Critical couplings of the well e^(−r) (1 − e^(−r))², from Birman–Schwinger traces

In the continuum in three dimensions, H = −∇² − g v(r) (ħ = 1, mass ½), with v(r) = e^(−r) (1 − e^(−r))². Bound states with ℓ = 0 appear at couplings g₁ < g₂ < …. Bound the first two from the sums Tₙ = Σⱼ gⱼ⁻ⁿ, then repeat for v multiplied by e^(−r) and for v multiplied by r.

Bounds are rounded outwards (lower ones down, upper ones up). Percentages come from the printed numbers.

At zero energy the reduced radial function obeys f″ = −g v f. Starting from f(∞) = 1, it is regular when the Jost function D(g) = f(0) vanishes. In f = Σ(−g)ⁿfₙ, with f₀ = 1, each fₙ₊₁ is v fₙ integrated twice from infinity. With D = Σ(−g)ⁿdₙ:

v f₀ = e^(−r) − 2e^(−2r) + e^(−3r)
f₁ = e^(−r) − e^(−2r)/2 + e^(−3r)/9
d₁ = 1 − 1/2 + 1/9 = 11/18 ≈ 0.6111111
v f₁ = e^(−2r) − 5e^(−3r)/2 + 19e^(−4r)/9 − 13e^(−5r)/18 + e^(−6r)/9
f₂ = e^(−2r)/4 − 5e^(−3r)/18 + 19e^(−4r)/144 − 13e^(−5r)/450 + e^(−6r)/324
d₂ = 1/4 − 5/18 + 19/144 − 13/450 + 1/324 = 2539/32400 ≈ 0.07836420
v f₂ = e^(−3r)/4 − 7e^(−4r)/9 + 15e^(−5r)/16 − 1027e^(−6r)/1800 + 6247e^(−7r)/32400 − 71e^(−8r)/2025 + e^(−9r)/324
f₃ = e^(−3r)/36 − 7e^(−4r)/144 + 3e^(−5r)/80 − 1027e^(−6r)/64800 + 6247e^(−7r)/1587600 − 71e^(−8r)/129600 + e^(−9r)/26244
d₃ = 1/36 − 7/144 + 3/80 − 1027/64800 + 6247/1587600 − 71/129600 + 1/26244 = 2182543/514382400 ≈ 0.004243036
d₄ ≈ 0.0001261164, d₅ ≈ 2.365213×10⁻⁶

Decimals are shown rounded, and later steps use unrounded values. D is the determinant Π(1 − g/gⱼ) of a positive kernel, so T₁ = d₁, T₂ = d₁T₁ − 2d₂, and so on by Newton's identities:

T₂ = 121/324 − 2539/16200 = 3511/16200 ≈ 0.2167284
T₃ = 38621/291600 − 27929/583200 + 2182543/171460800 = 3336113/34292160 ≈ 0.09728501
T₄ ≈ 0.05945195 − 0.01698375 + 0.002592966 − 0.0005044655 ≈ 0.04455670
T₅ ≈ 0.02045978

Positivity means Tₙ^(−1/n) < g₁ < Tₙ₋₁/Tₙ. By Bonferroni's inequalities, the first zero of D cut off at order n is a lower bound for odd n and an upper one for even n. A validated node count gives 2.17683854 < g₁ < 2.17683855, and brackets give each printed bound's relative error, from the middle of that interval.

n | Tₙ^(−1/n) | Tₙ₋₁/Tₙ | zero at order n
1 | 1.63 (25%) | none | 1.63 (25%)
2 | 2.148 (1.3%) | 2.82 (30%) | 2.34 (7.5%)
3 | 2.1742 (0.12%) | 2.228 (2.4%) | 2.1686 (0.38%)
4 | 2.17656 (0.013%) | 2.1834 (0.30%) | 2.17719 (0.016%)
5 | 2.176806 (0.0015%) | 2.17778 (0.043%) | 2.1768287 (0.00045%)

Four traces also define a 2×2 Ritz problem, (T₁ − gT₂)(T₃ − gT₄) = (T₂ − gT₃)², or g² − 31.94857g + 64.89233 = 0. Its roots G₁ ≈ 2.1799 and G₂ ≈ 29.769 give g₁ ≤ 2.1799, 2.1 times closer than T₃/T₄, and g₂ ≤ 29.8. Taking G₂⁻⁴ ≈ 1.27×10⁻⁶ out of T₄ raises that trace's bound from 2.176565 to g₁ ≥ 2.176581, which removes 5.8% of its error. Taking G₁⁻² ≈ 0.21044 out of T₂ gives g₂ ≥ 12.6, which is 14% below the node count's g₂ ≈ 14.628.

For v multiplied by e^(−r):
v f₀ = e^(−2r) − 2e^(−3r) + e^(−4r)
f₁ = e^(−2r)/4 − 2e^(−3r)/9 + e^(−4r)/16
d₁ = 1/4 − 2/9 + 1/16 = 13/144 ≈ 0.09027778
v f₁ = e^(−4r)/4 − 13e^(−5r)/18 + 109e^(−6r)/144 − 25e^(−7r)/72 + e^(−8r)/16
f₂ = e^(−4r)/64 − 13e^(−5r)/450 + 109e^(−6r)/5184 − 25e^(−7r)/3528 + e^(−8r)/1024
d₂ = 1/64 − 13/450 + 109/5184 − 25/3528 + 1/1024 = 167929/101606400 ≈ 0.001652740
d₃ ≈ 0.00001268216, d₄ ≈ 5.326542×10⁻⁸
T₂ = 169/20736 − 167929/50803200 = 246121/50803200 ≈ 0.004844596
T₃ = 3199573/7315660800 − 2183077/14631321600 + 202071253/5311169740800 ≈ 0.0003262001
T₄ ≈ 0.00002944862 − 8.006860×10⁻⁶ + 1.144917×10⁻⁶ − 2.130617×10⁻⁷ ≈ 0.00002237362
Then g² − 221.4691g + 3012.416 = 0, so 14.5401 ≤ g₁ ≤ 14.560 and, from T₂, 88 ≤ g₂ ≤ 207.

For v multiplied by r:
v f₀ = r e^(−r) − 2r e^(−2r) + r e^(−3r)
f₁ = (2 + r)e^(−r) − (1/2 + r/2)e^(−2r) + (2/27 + r/9)e^(−3r)
d₁ = 2 − 1/2 + 2/27 = 85/54 ≈ 1.574074
v f₁ = (2r + r²)e^(−2r) − (9r/2 + 5r²/2)e^(−3r) + (83r/27 + 19r²/9)e^(−4r) − (35r/54 + 13r²/18)e^(−5r) + (2r/27 + r²/9)e^(−6r)
f₂ = (7/8 + r + r²/4)e^(−2r) − (14/27 + 47r/54 + 5r²/18)e^(−3r) + (503/3456 + 35r/108 + 19r²/144)e^(−4r) − (292/16875 + 331r/6750 + 13r²/450)e^(−5r) + (7/5832 + r/243 + r²/324)e^(−6r)
d₂ = 7/8 − 14/27 + 503/3456 − 292/16875 + 7/5832 = 28338973/58320000 ≈ 0.4859220
d₃ ≈ 0.06227410, d₄ ≈ 0.004347824
T₂ = 7225/2916 − 28338973/29160000 = 4879003/3240000 ≈ 1.505865
T₃ ≈ 2.370343 − 0.7648773 + 0.1868223 ≈ 1.792288
T₄ ≈ 2.821194 − 0.7317330 + 0.09802404 − 0.01739130 ≈ 2.170094
Then g² − 12.90120g + 9.961228 = 0, so 0.823915 ≤ g₁ ≤ 0.82486 and, from T₂, 5.26 ≤ g₂ ≤ 12.08.

In these two cases node counts give g₁ ≈ 14.5416 and 0.823983, and g₂ ≈ 102.57 and 6.0525, so g₂/g₁ goes from 6.72 to 7.05 and 7.35. Bargmann's 1/T₁ now falls short of g₁ by 24% and 23%, and T₂^(−1/2) by 1.2% and 1.1%.